What does it cost to align the spins of Bi⁴⁰⁺?

Bi⁴⁰⁺ (technetium-like bismuth) has 43 electrons and a fixed nucleus, with H = Σᵢ(−½∇ᵢ² − 83/rᵢ) + W (continuum, nonrelativistic, atomic units), where W sums 1/rᵢⱼ over 903 pairs. Bound the lowest energy E(S) at total spin S = 1/2, 7/2, 13/2, 19/2, 27/2, 33/2, 41/2 and 43/2, and compare it with the ground state's, E₀.

Bounds, including those on the percentage cost of full polarization, are rounded outwards (lower ones down, upper ones up). Gaps and percentages come from the printed numbers.

The Hartree–Fock determinant [Kr] 4d⁷ ⁴F gives E₀ ≤ −19117. A multiplet of spin S or more has a component with 43/2 + S electrons up and 43/2 − S down, which fill levels separately. Without W, shell n holds n² of each at −3444.5/n²:

S | up, by shell | down, by shell | Σ 1/(2n²) | E(S) ≥
1/2 | 1 + 4 + 9 + 8 | 1 + 4 + 9 + 7 | 111/32 | −23897
7/2 | 1 + 4 + 9 + 11 | 1 + 4 + 9 + 4 | 111/32 | −23897
13/2 | 1 + 4 + 9 + 14 | 1 + 4 + 9 + 1 | 111/32 | −23897
19/2 | 1 + 4 + 9 + 16 + 1 | 1 + 4 + 7 | 767/225 | −23484
27/2 | 1 + 4 + 9 + 16 + 5 | 1 + 4 + 3 | 49/15 | −22505
33/2 | 1 + 4 + 9 + 16 + 8 | 1 + 4 | 79/25 | −21770
41/2 | 1 + 4 + 9 + 16 + 12 | 1 | 137/50 | −18876
43/2 | 1 + 4 + 9 + 16 + 13 | 0 | 113/50 | −15570

This already excludes S ≥ 41/2 for the ground state. Smearing the 43 electrons to Gaussians of width s lowers their repulsion, and their difference from a screening charge (charges q shaped like exp(−r²/a²)) has a positive Coulomb energy. Dropping that square gives Onsager's inequality W ≥ Σᵢu(rᵢ) − D, with u(r) = maxₛ[Σq erf(r/√(a² + s²))/r − 1/(√(2π)s)] and D = ΣΣqq′/√(π(a² + a′²)). That leaves independent electrons, whose lowest levels we add up. In −½∇² − 83/r + u with no condition on the spin, (q, a) = (1.7, 0.017), (5.4, 0.049), (16.2, 0.12), (19.8, 0.32) gives D ≤ 4434.39 and, per electron, the lower bounds 1s² −3068.55, 2s² −578.37, 2p⁶ −561.25, 3s² −189.39, 3p⁶ −181.14, 3d¹⁰ −165.45, 4s² −85.16, 4p⁶ −81.41, 4d⁷ −74.57, so E₀ ≥ −14962.23 − 4434.39 ≥ −19397.

Refitting the screening for each S, and taking a determinant of that spin, brackets each excitation energy:

S | determinant | E(S) ≤ | E(S) ≥ | E(S) − E₀
1/2 | [Kr] 4d⁷ | −19117 | −19397 | 0 to 280
7/2 | [Kr] 4d⁵ 4f² | −19101 | −19380 | 0 to 296
13/2 | [Ar] 3d¹⁰ 4s² 4p³ 4d⁵ 4f⁵ | −19057 | −19333 | 0 to 340
19/2 | [Ar] 3d⁸ 4s 4p³ 4d⁵ 4f⁷ 5s | −18829 | −19094 | 23 to 568
27/2 | [Ne] 3s² 3p⁵ 3d⁵ 4s 4p³ 4d⁵ 4f⁷ 5s 5p³ 5d | −18326 | −18567 | 550 to 1071
33/2 | [Ne] 3s 3p³ 3d⁵ 4s 4p³ 4d⁵ 4f⁷ 5s 5p³ 5d⁴ | −17883 | −18103 | 1014 to 1514
41/2 | 1s² 2s 2p³ 3s 3p³ 3d⁵ 4s 4p³ 4d⁵ 4f⁷ 5s 5p³ 5d⁵ 5f³ | −15647 | −15811 | 3306 to 3750
43/2 | 1s 2s 2p³ 3s 3p³ 3d⁵ 4s 4p³ 4d⁵ 4f⁷ 5s 5p³ 5d⁵ 5f⁴ | −12541 | −12674 | 6443 to 6856

Here are the certificates for four of these rows. For S = 13/2, (q, a) = (1.7, 0.018), (5.7, 0.05), (16.8, 0.13), (18.7, 0.31) and D ≤ 4419.63 (the unrounded sum of self-energies near 64.1, 259, 866, 450 and cross terms near 206, 246, 116, 776, 383, 1055). For S = 19/2, (q, a) = (1.8, 0.018), (6.4, 0.052), (15.9, 0.14), (18.7, 0.32) and D ≤ 4271.87 (the unrounded sum of self-energies near 71.8, 314, 720, 436 and cross terms near 236, 229, 119, 769, 417, 961). For S = 33/2, (q, a) = (2.3, 0.02), (8.6, 0.064), (15.5, 0.19), (16.6, 0.46) and D ≤ 3627.41 (the unrounded sum of self-energies near 106, 461, 504, 239 and cross terms near 333, 211, 93.6, 750, 347, 583). For S = 43/2, (q, a) = (1.7, 0.028), (5.8, 0.079), (16.1, 0.2), (19.4, 0.48) and D ≤ 2832.74 (the unrounded sum of self-energies near 41.2, 170, 517, 313 and cross terms near 133, 153, 77.4, 490, 261, 678). Lower bounds on the filled levels:

subshell | S = 13/2 | S = 19/2 | S = 33/2 | S = 43/2
1s | 1↑ 1↓ −3073.87 | 1↑ 1↓ −3078.92 | 1↑ 1↓ −3107.93 | 1↑ −3199.72
2s | 1↑ 1↓ −579.96 | 1↑ 1↓ −585.96 | 1↑ 1↓ −611.01 | 1↑ −656.51
2p | 3↑ 3↓ −563.29 | 3↑ 3↓ −569.37 | 3↑ 3↓ −595.33 | 3↑ −647.88
3s | 1↑ 1↓ −188.78 | 1↑ 1↓ −192.13 | 1↑ −208.59 | 1↑ −226.71
3p | 3↑ 3↓ −180.62 | 3↑ 3↓ −184.19 | 3↑ −201.45 | 3↑ −221.56
3d | 5↑ 5↓ −165.10 | 5↑ 3↓ −169.39 | 5↑ −188.56 | 5↑ −211.37
4s | 1↑ 1↓ −84.97 | 1↑ −86.24 | 1↑ −93.76 | 1↑ −100.74
4p | 3↑ −81.23 | 3↑ −82.55 | 3↑ −90.32 | 3↑ −97.88
4d | 5↑ −74.35 | 5↑ −75.81 | 5↑ −84.17 | 5↑ −92.30
4f | 5↑ −65.52 | 7↑ −67.05 | 7↑ −76.55 | 7↑ −84.44
5s | empty | 1↑ −48.72 | 1↑ −51.59 | 1↑ −54.36
5p | empty | empty | 3↑ −49.86 | 3↑ −52.82
5d | empty | empty | 4↑ −46.80 | 5↑ −49.88
5f | empty | empty | empty | 4↑ −45.88

So E(13/2) ≥ −14912.66 − 4419.63 ≥ −19333, E(19/2) ≥ −14821.51 − 4271.87 ≥ −19094, E(33/2) ≥ −14475.39 − 3627.41 ≥ −18103 and E(43/2) ≥ −9840.81 − 2832.74 ≥ −12674. As −19094 > −19117, every ground state of Bi⁴⁰⁺ has S ≤ 17/2. S = 13/2 is not excluded: its determinant is 60 above the best one, but its gap is 276. Between neighbouring rows the bounds prove E(19/2) < E(27/2), E(27/2) < E(33/2), E(33/2) < E(41/2) and E(41/2) < E(43/2).

Each gap, split by evaluating the steps in the determinant, against its exchange energy X (uncertified):

S | gap | smearing loss | dropped square | the rest | X | gap/X
1/2 | 280 | 123 | 156 | 1 | 296 | 0.95
7/2 | 279 | 122 | 155 | 2 | 298 | 0.94
13/2 | 276 | 121 | 152 | 3 | 301 | 0.92
19/2 | 265 | 115 | 147 | 3 | 297 | 0.89
27/2 | 241 | 104 | 135 | 2 | 284 | 0.85
33/2 | 220 | 93 | 125 | 2 | 281 | 0.78
41/2 | 164 | 67 | 95 | 2 | 256 | 0.64
43/2 | 133 | 49 | 82 | 2 | 236 | 0.56

From S = 1/2 to 43/2 the antiparallel pairs, which no Fermi hole keeps apart, go from 462 to 0, and the smearing loss from 42% to 21% of X. Full polarization costs between 33.7% and 35.4% of the total binding energy.